Proving the ground-state spin of a five-site piece of the triangular lattice as a site energy varies

The sites, with one orbital each, lie on a triangular grid:

 1   2   3
   4   5

The seven nearest-neighbour bonds are 1–2–3, 4–5, 1–4, 2–4, 2–5 and 3–5. The Hamiltonian is H = −t Σ hᵢⱼ + Σ εᵢnᵢ + U Σ nᵢ↑nᵢ↓, where hᵢⱼ = Σσ (c†ᵢσ cⱼσ + h.c.) hops along a bond. Here t = −1 and U = 4, so energies are in units of |t|. The site energy εᵢ is −3 on sites 4 and 5, and 0 elsewhere.

Let H(λ) be this Hamiltonian with the energy of sites 4 and 5 raised by λ. E(S) is the finite model's lowest energy with four electrons and total spin S. Which spin is lowest at each point of 0 ≤ λ ≤ 1.5?

Lower bounds are rounded down, intervals where the spin is proved are rounded inwards, and those that contain a crossing outwards. Percentages come from the printed intervals.

Values on a grid prove nothing in between, but each E is a minimum of functions linear in λ, and so is concave. It therefore lies above the chord through any two lower bounds, between their points, and below the straight line ⟨H(λ)⟩ of any one trial state, whose slope is that state's occupation of the shifted sites. The lower bounds below come from verified Cholesky factorizations (the numbers of multiplets are 50 for S = 0 and 45 for S = 1; 0.09 s in all), and the lines from the lowest state at each point, rounded upwards.

λ | E(0) ≥ | line above E(0) | E(1) ≥ | line above E(1) | other spins ≥
0 | −9.5211 | −9.521 + 2.133λ | −9.6792 | −9.6791 + 2.351λ | −8.1249
0.5 | −8.5164 | −9.4829 + 1.9333λ | −8.5313 | −9.6509 + 2.2395λ | −7.2057
0.55 | −8.4199 | −9.478 + 1.9239λ | −8.4196 | −9.6449 + 2.2281λ | −7.1147
1.5 | −6.6558 | −9.3486 + 1.7953λ | −6.4084 | −9.4151 + 2.0046λ | −5.4200

The lines above E(0) from λ = 0.55 and 1.5 meet at λ ≈ 1.00622, at a height of −7.5421. The nearest rival chord, under E(1), is at −7.4538 there and clears both ends too, so S = 0 on that whole interval. The points were chosen one at a time, each near the middle of a long stretch that was still open. Using every interval's chords and the lines from its two ends, they decide this much:

point added | proved | share of the range left open
0 and 1.5 | S = 1 on (0, 0.35); S = 0 on (0.86, 1.5) | 34%
0.5 | S = 1 on (0, 0.538); S = 0 on (0.58, 1.5) | 2.8%
0.55 | S = 1 on (0, 0.5484); S = 0 on (0.5492, 1.5) | 0.053%

The triplet and the singlet cross somewhere in 0.5484 ≤ λ ≤ 0.5492. At λ = 0.55 their lines' slopes are 2.2281 and 1.9239, so raising λ favours the singlet.